A donor in an oblate valley

The masses along x, y and z are 1, 1 and 0.5. In effective atomic units H = ½p_x² + ½p_y² + p_z² − 1/r. Enclose E, the second level with L_z = m = 1 and odd parity under z → −z, in the 3D continuum.

Bounds are rounded outwards (lower ones down, upper ones up). Gaps and percentages come from the printed numbers.

Lowering every inverse mass to 1 leaves a Coulomb level with n = 4, so E ≥ −1/(2·1·4²) ≥ −0.03125.

To prove E ≥ ε, show that H − ε has at most one negative eigenvalue. For a share t of the kinetic energy, write H − ε = [t(p² + λ²)/2 − 1/r] + W. The bracket is diagonal in the Sturmians, which are Coulomb functions with the common exponent λ and ⟨1/r⟩ = 1. Its entries are tλn − 1, with n = radial nodes + ℓ + 1, so only the first few are negative. W is a sum of squares ‖Xψ‖². Projecting each Xψ on a few Sturmians can only lower it, and leaves a finite matrix (Bazley–Fox).

Take t = 1, λ = 0.22 and ε = −0.02421, so that W = 0.5p_z² + 0.00001. Drop the last term, which is positive. Let c₁ to c₉ be ψ's coefficients on (nℓ) = 3d, 4d, 5d, 5g, 6d, 6g, 7d, 7g, 7i. The bracket is nonnegative on all others, and on these it gives
  −0.34c₁² − 0.12c₂² + 0.1c₃² + 0.1c₄² + 0.32c₅² + 0.32c₆² + 0.54c₇² + 0.54c₈² + 0.54c₉².
Projected on n ≤ 6, the term in p_z² adds
  0.1408(c₁ + (31√6/192)c₂ − 0.03410c₃ − 0.6960c₄ − (√14/56)c₅ − (5√35/112)c₆ − (√14/112)c₇ − 0.1032c₈)²
  + 0.1598(c₂ + 0.4656c₃ + (2√21/217)c₄ − (8√21/217)c₅ − 0.6678c₆ − (4√21/217)c₇ − 0.2610c₈)²
  + 0.1642(c₃ + (√6/27)c₄ + (5√6/36)c₅ + (√15/81)c₆ − (2√6/27)c₇ − 0.5607c₈)²
  + 0.1833(c₄ + (√10/30)c₆ − (2√55/165)c₈ − (√77/11)c₉)²
  + 0.1179(c₅ + (2√10/45)c₆ + (2/3)c₇ + (2√55/45)c₈)²
  + 0.07130(c₆ + (√22/11)c₈ + 0.2162c₉)²
  + 0.05500(c₇)²
  + 0.05500(c₈)²
  + 0.05500(c₉)².
The sum has the diagonal −0.199, 0.0618, 0.299, 0.353, 0.462, 0.477, 0.654, 0.686, 0.715. Eliminating c₉ down to c₁ gives the pivots 0.715, 0.686, 0.651, 0.471, 0.451, 0.319, 0.271, 0.013, −0.347. With only one negative pivot, E ≥ −0.02421.

Now every square is projected on n ≤ N + 1 and ℓ ≤ max ℓ + 1. The upper bound is Rayleigh–Ritz's on n ≤ N, with its own λ, and both are checked in interval arithmetic.
N | max ℓ | functions | λ | t | lower | upper | gap/binding | seconds, given λ
4 | 3 | 2 | 0.2 | 0.99997 | −0.02394 | −0.0211 | 0.12 | 0.06
5 | 4 | 4 | 0.2 | 0.99997 | −0.02346 | −0.02213 | 0.058 | 0.05
7 | 6 | 9 | 0.25 | 0.73 | −0.023050 | −0.022914 | 0.0059 | 0.05
9 | 8 | 16 | 0.25 | 0.73 | −0.0229955 | −0.0229818 | 6.0e-4 | 0.05
12 | 11 | 30 | 0.3 | 0.51 | −0.02298713 | −0.02298656 | 2.5e-5 | 0.06
16 | 12 | 54 | 0.4 | 0.28 | −0.022986755 | −0.0229866950 | 2.6e-6 | 0.06
22 | 14 | 98 | 0.4 | 0.28 | −0.0229867027 | −0.0229867011 | 7.0e-8 | 0.08
The binding energy obeys 0.0229867011 ≤ −E ≤ 0.0229867027, and relative gaps use its lower end. The earlier lower bounds fall short of the best upper one by 36% (heaviest mass) and 5.3% (the worked projection).

At N = 12 and ε = −0.02298713, W = 0.245(p_x² + p_y²) + 0.745p_z² + 0.00003713. Without the term in p_x² + p_y², the bound is −0.0327; without p_z², the bound is −0.042.

Keeping only the lowest angular momenta, at N = 12 and the same λ, with t searched afresh:
max ℓ | its weight in ψ at N = 22 (uncertified) | lower | upper
2 | 0.9602 | −0.0248 | −0.0218
4 | 0.0379 | −0.023071 | −0.022902
6 | 0.0018 | −0.0229901 | −0.0229822
8 | 7.0e-5 | −0.02298721 | −0.02298640

The best Ritz function's moments (uncertified) are ⟨1/r⟩ ≈ 0.0460, ⟨x² + y²⟩ ≈ 484, ⟨z²⟩ ≈ 437, ⟨p_x² + p_y²⟩ ≈ 0.0249 and ⟨p_z²⟩ ≈ 0.0106.

Other levels, bounded the same way:
sector | level | lower | upper | level − E ≥ | ≤
m = 0, even in z | 1 | −0.390903 | −0.390879 | −0.367917 | −0.367892
m = 0, odd in z | 1 | −0.080815 | −0.080808 | −0.057829 | −0.057821
m = 1, even in z | 1 | −0.107280 | −0.107279 | −0.084294 | −0.084292
m = 1, odd in z | 1 | −0.040325 | −0.040323 | −0.017339 | −0.017336

Varying the mass along z:
mass along z | binding at least | at most
0.15 | 0.012635 | 0.012636
0.35 | 0.019442 | 0.019443
0.5 | 0.022986 | 0.022987
0.7 | 0.026753 | 0.026754